Cutting the dianion of aceanthrylene into fragments: lower bounds in the Hubbard model

The neutral parent is C₁₆H₁₀, with the SMILES C1=Cc2c3ccccc3cc3cccc1c23. Its 16 carbons, numbered in that order, have one π orbital each, and the 19 bonds are 1–2–…–16, 1–15, 3–16, 4–9 and 11–16. The Hamiltonian is H = −Σ tᵢⱼhᵢⱼ + U Σ nᵢ↑nᵢ↓, where hᵢⱼ = Σσ (c†ᵢσ cⱼσ + h.c.) hops along a bond. The hopping tᵢⱼ is 1.1 on 1–2, 0.9 on 1–15 and 2–3, and 1 on the other bonds, with U = 2.

We bound E₀, the lowest energy of this finite lattice model with 18 π electrons, using interacting pieces of at most six atoms.

Bounds are rounded outwards (lower ones down, upper ones up, after a tiny safety margin that can shift even round values), unless marked “about”. Gaps and percentages come from the printed numbers.

From above, the best determinant found gives −11.658 and a matrix-product state of bond dimension 200 gives E₀ ≤ −12.561, with a hopping energy of −20.9. For a lower bound, put xᵢ = nᵢ − 1 and qᵢ = xᵢ²/2. Since Σxᵢ = 2, the on-site terms equal 2Σqᵢ + 2, and any multiple μ(Σxᵢ − 2) can be subtracted. If H is cut into pieces, E₀ is at least the sum of their lowest eigenvalues, each taken over all electron numbers N and spins S (Anderson's bound).

Start with the bonds. Each term is shared equally among those of the 19 pieces that contain it. Here μ = 2.4, which leaves a constant of 6.8. Like pieces share a row.

piece | how many | N, S | energy ≥
−1.1h₁₂ + q₁ + q₂ − 1.2(x₁ + x₂) | 1 | 3, 1/2 | −1.801
−0.9h₁,₁₅ + q₁ + (2/3)q₁₅ − 1.2x₁ − 0.8x₁₅ | 2 | 3, 1/2 | −1.491
−h₃₄ + (2/3)(q₃ + q₄) − 0.8(x₃ + x₄) | 5 | 2, 0 | −1.695
−h₄₅ + (2/3)q₄ + q₅ − 0.8x₄ − 1.2x₅ | 6 | 2, 0 | −1.653
−h₅₆ + q₅ + q₆ − 1.2(x₅ + x₆) | 5 | 3, 1/2 | −1.701

So E₀ ≥ 6.8 − 1.801 − 2×1.491 − 5×1.695 − 6×1.653 − 5×1.701 = −24.881. The pieces' ground states disagree: ⟨q₅⟩ is 0.206 in {4, 5} but 0.250 in {5, 6} (the trial state has 0.187). Moving a little of a term to the piece where it contributes the higher energy raises the sum.

The next table tunes the shares, then adds a free-electron piece that spans the whole graph (its minimum is −Σ|one-electron levels|), and then lets overlapping pieces trade terms Sᵢ·Sⱼ, xᵢxⱼ and longer hops that cancel in the sum. Each entry has its own tuned μ.

pieces | how many | atoms in each | equal | tuned | free piece | trades | gap/hopping energy | seconds
bonds | 19 | 2 | −24.58 | −24.35 | −16.41 | −16.41 | 18% | 4.8
stars (an atom and its neighbours) | 16 | 3–4 | −15.98 | −14.93 | −14.57 | −14.06 | 7.2% | 7.4
connected triples | 28 | 3 | −18.05 | −17.42 | −15.19 | −14.65 | 10% | 15
pentagons and hexagons | 4 | 5–6 | −14.93 | −14.71 | −13.92 | −13.70 | 5.4% | 17
connected sets of four | 48 | 4 | −17.71 | −14.57 | −14.29 | −13.75 | 5.7% | 110
bonds with all their neighbours | 19 | 4–6 | −16.08 | −14.31 | −14.09 | −13.35 | 3.8% | 89

For the bonds with all their neighbours, the three steps remove 50%, 6% and 21% of the equal shares' gap. Without the free piece, the tuned bonds do worse than simply dropping U, which gives about −21.83.

Here is a whole certificate on the pentagons and hexagons, with the shares from the column “free piece” rounded. Here μ = 0.85, which leaves a constant of 3.7. A piece's slack is its mean in the trial state less its bound.

piece | copies | N, S | energy ≥ | slack
−0.75h₁₂ − 0.4(h₁,₁₅ + h₂₃) − 0.1h₃,₁₆ − 0.05h₁₅,₁₆ + 2(q₁ + q₂) + 1.1q₃ + 0.6q₁₅ + 0.15q₁₆ − 0.7x₁ − 0.75x₂ − 0.15x₃ − 0.05x₁₅ + 0.05x₁₆ | 1 | 6, 0 | −1.283 | 0.184
−0.15h₃₄ − 0.2(h₃,₁₆ + h₄₉ + h₁₁,₁₆) − 0.45(h₉,₁₀ + h₁₀,₁₁) + 0.9q₃ + 0.45q₄ + 0.75q₉ + 2q₁₀ + 0.8q₁₁ + 0.65q₁₆ − 0.4x₃ − 0.15x₄ − 0.2(x₉ + x₁₁) − 0.7x₁₀ − 0.25x₁₆ | 1 | 7, 1/2 | −1.205 | 0.356
−0.6(h₄₅ + h₈₉) − 0.4h₄₉ − 0.85h₅₆ − h₆₇ − 0.9h₇₈ + 1.55q₄ + 2(q₅ + q₆ + q₇ + q₈) + 1.25q₉ − 0.5x₄ − 0.8(x₅ + x₆ + x₇ + x₈) − 0.45x₉ | 1 | 6, 0 | −3.595 | 0.178
−0.6(h₁₁,₁₂ + h₁₄,₁₅) − 0.35h₁₁,₁₆ − 0.9h₁₂,₁₃ − 0.95h₁₃,₁₄ − 0.45h₁₅,₁₆ + 1.2(q₁₁ + q₁₆) + 2(q₁₂ + q₁₃ + q₁₄) + 1.4q₁₅ − 0.45(x₁₁ + x₁₆) − 0.8(x₁₂ + x₁₃ + x₁₄) − 0.6x₁₅ | 1 | 7, 1/2 | −3.158 | 0.233
−0.35h₁₂ − 0.5(h₁,₁₅ + h₂₃ + h₁₅,₁₆) − 0.85h₃₄ − 0.7h₃,₁₆ − 0.4(h₄₅ + h₄₉ + h₈₉ + h₁₁,₁₂ + h₁₄,₁₅) − 0.15h₅₆ − 0.1(h₇₈ + h₁₂,₁₃) − 0.55(h₉,₁₀ + h₁₀,₁₁) − 0.45h₁₁,₁₆ − 0.05h₁₃,₁₄ − 0.15(x₁ + x₁₀) − 0.1x₂ − 0.3x₃ − 0.2(x₄ + x₉ + x₁₁ + x₁₅ + x₁₆) − 0.05(x₅ + x₆ + x₇ + x₈ + x₁₂ + x₁₃ + x₁₄) | 1 | free | −8.451 | 0.480

So E₀ ≥ 3.7 − 1.283 − 1.205 − 3.595 − 3.158 − 8.451 = −13.992. The slacks add up to 1.431, which is this certificate's gap, and 34% of that lies in the free piece. The best entry in the table of all the cuts gives −13.35 ≤ E₀ ≤ −12.561.